The vertical singlet–triplet gap of AlP, by partitioning

AlP has a bond of 2.22 Å, with z pointing from Al to P. Ĥ is the Coulomb Hamiltonian of 8 electrons (20 more are frozen) in 8 orbitals: 7σ² 8σ² 3π³ 9σ¹ of Hartree–Fock (ROHF) in cc-pVTZ, and the 3 virtual combinations closest to the STO-3G space. Its rounded integrals define a finite-basis problem, not the continuum one. Energies are in mEh, with totals counted from E(ROHF) = −582.611 Eh. The spin-averaged Fock levels are 7σ −727 (84% on P), 8σ −410 (68% on Al), 3π −296/−159, 9σ −171 (51% on P), 4π 244/252 and 10σ 480 (64% on Al). Percentages are uncertified weights of orbitals on atoms and, below, of vectors in excitations i → a of the ROHF determinant (only the largest are listed). The active orbitals are then relaxed to minimize the mean energy of the two states below (CASSCF), and keep their names.

Bound G = E(triplet) − E(singlet) between the lowest states of each spin in these orbitals (labels in C₂v), from growing sets of perturbatively selected configurations. Bounds are rounded outwards. Widths are taken from the printed bounds; other table entries, intermediate steps and diagnostics use unrounded values.

As an exception, the bounds on G come from the printed bounds on the two energies. The Ritz bound U is rounded up.

Each set starts from the heaviest configuration in its spin's lowest state, as found by an untimed diagonalization. The kept configurations give a Ritz bound U, with residual r. Replacing Ĥ's block among the others by anything smaller gives a lower bound, as a small Schur complement. Two choices are a flat floor q, and a scaled diagonal U + κ(D − U), with D each configuration's mean energy. The best q and κ are found from that whole block, and proved by Cholesky factorizations. For small r, the scaled bound is usually about U − e₂/κ, where e₂ = Σr²/(D − U) is the second-order correction.

The singlet (432 ¹B₂ states) starts from ROHF's occupations. Its largest second-order terms are 16.8 (3π² → 4π²), 14.3 (8σ → 10σ) and 13.8 (8σ 3π → 9σ 4π). With a residual norm of 232.75 and q = 75, the flat bound is 53.14 − √(21.86² + 232.75²) ≈ −180.7.
kept | ms | U | ‖r‖ | q | flat bound | e₂ | κ | scaled bound | state that limits κ
1 | 70 | 31.3 | 233 | 75 | −180.7 | 88.2 | 0.17 | −151.5 | 47% 8σ → 9σ
5 | 61 | 11.3 | 200 | 97 | −151.2 | 58.6 | 0.33 | −102.0 | 54% 8σ → 9σ
14 | 60 | −15.3 | 169 | 235 | −109.1 | 31.0 | 0.52 | −73.6 | 43% 3π → 4π
40 | 62 | −37.2 | 106 | 255 | −79.2 | 9.42 | 0.59 | −54.4 | 25% 8σ 9σ → 3π 4π
93 | 77 | −44.4 | 55.5 | 269 | −56.2 | 2.19 | 0.64 | −48.1 | 27% 3π → 4π
196 | 150 | −46.24 | 25.8 | 452 | −47.70 | 0.375 | 0.72 | −46.79 | 16% 8σ 3π² → 9σ 4π²
With 93 kept, the scaled bound is 1.5 under the uncertified −46.634, and the flat one 9.6. Plain U − e₂ is no bound: with 14 kept it gives −46.3, above that −46.634.

The triplet (592 ³B₂ states) starts from ROHF's occupations. Its largest second-order terms are 17.1 (3π² → 4π²), 15.9 (8σ 3π → 9σ 4π) and 11.6 (8σ → 10σ). With a residual norm of 227.60 and q = 49, the flat bound is 27.39 − √(21.61² + 227.60²) ≈ −201.3.
kept | ms | U | ‖r‖ | q | flat bound | e₂ | κ | scaled bound | state that limits κ
1 | 160 | 5.8 | 228 | 49 | −201.3 | 87.2 | 0.19 | −168.8 | 59% 8σ → 9σ
7 | 160 | −11.6 | 196 | 61 | −175.6 | 55.3 | 0.29 | −129.7 | 66% 8σ → 9σ
17 | 150 | −28.7 | 167 | 71 | −156.1 | 33.0 | 0.37 | −101.1 | 70% 8σ → 9σ
56 | 160 | −52.5 | 102 | 228 | −97.7 | 9.33 | 0.60 | −70.5 | 26% 3π → 4π
127 | 180 | −59.3 | 56.4 | 248 | −71.6 | 2.31 | 0.68 | −63.0 | 19% 8σ 3π → 9σ 4π
266 | 350 | −61.09 | 28.1 | 371 | −63.18 | 0.467 | 0.72 | −61.78 | 29% 8σ 3π → 9σ 4π
With 127 kept, the scaled bound is 1.4 under the uncertified −61.565, and the flat one 10. Ignoring the signs outside the kept 127, as Gershgorin's discs do, would cut κ from 0.68 to −0.05.

Factorizations show that no other symmetry of either spin in this space falls below its bound. Row by row, with the better lower bound, G lies in [−200.1, 157.3], [−141.0, 90.4], [−85.8, 44.9], [−33.3, 1.9], [−18.6, −11.2] and [−15.54, −14.30]. The last is [−0.423, −0.389] eV, with a width of 8.3% of the uncertified |G| = 14.93 mEh. In this space the triplet is lower, as row 5 is the first to show.

Varying Al–P, with new orbitals and about 45% kept:
Al–P | singlet | energy | triplet | energy | G
1.90 Å | ¹A₁, 63% 9σ → 3π | [−23.86, −23.15] | ³B₂, 92% ROHF's occupations | [−19.14, −18.53] | [4.01, 5.33]
2.22 Å | ¹B₂, 82% ROHF's occupations | [−46.79, −46.24] | ³B₂, 88% ROHF's occupations | [−61.78, −61.09] | [−15.54, −14.30]
2.60 Å | ¹A₂, 91% 3π → 9σ | [−22.21, −22.04] | ³A₂, 90% 3π → 9σ | [−65.76, −65.48] | [−43.72, −43.27]
3.00 Å | ¹A₂, 90% 3π → 9σ | [−2.90, −2.77] | ³A₂, 88% 3π → 9σ | [−46.59, −46.37] | [−43.82, −43.47]
3.60 Å | ¹A₂, 85% 3π → 9σ | [29.240, 29.301] | ³A₂, 77% 3π → 9σ | [−20.442, −20.343] | [−49.743, −49.583]

So G falls at each step up to 2.60 Å, and it has opposite signs at 1.90 Å and 2.22 Å.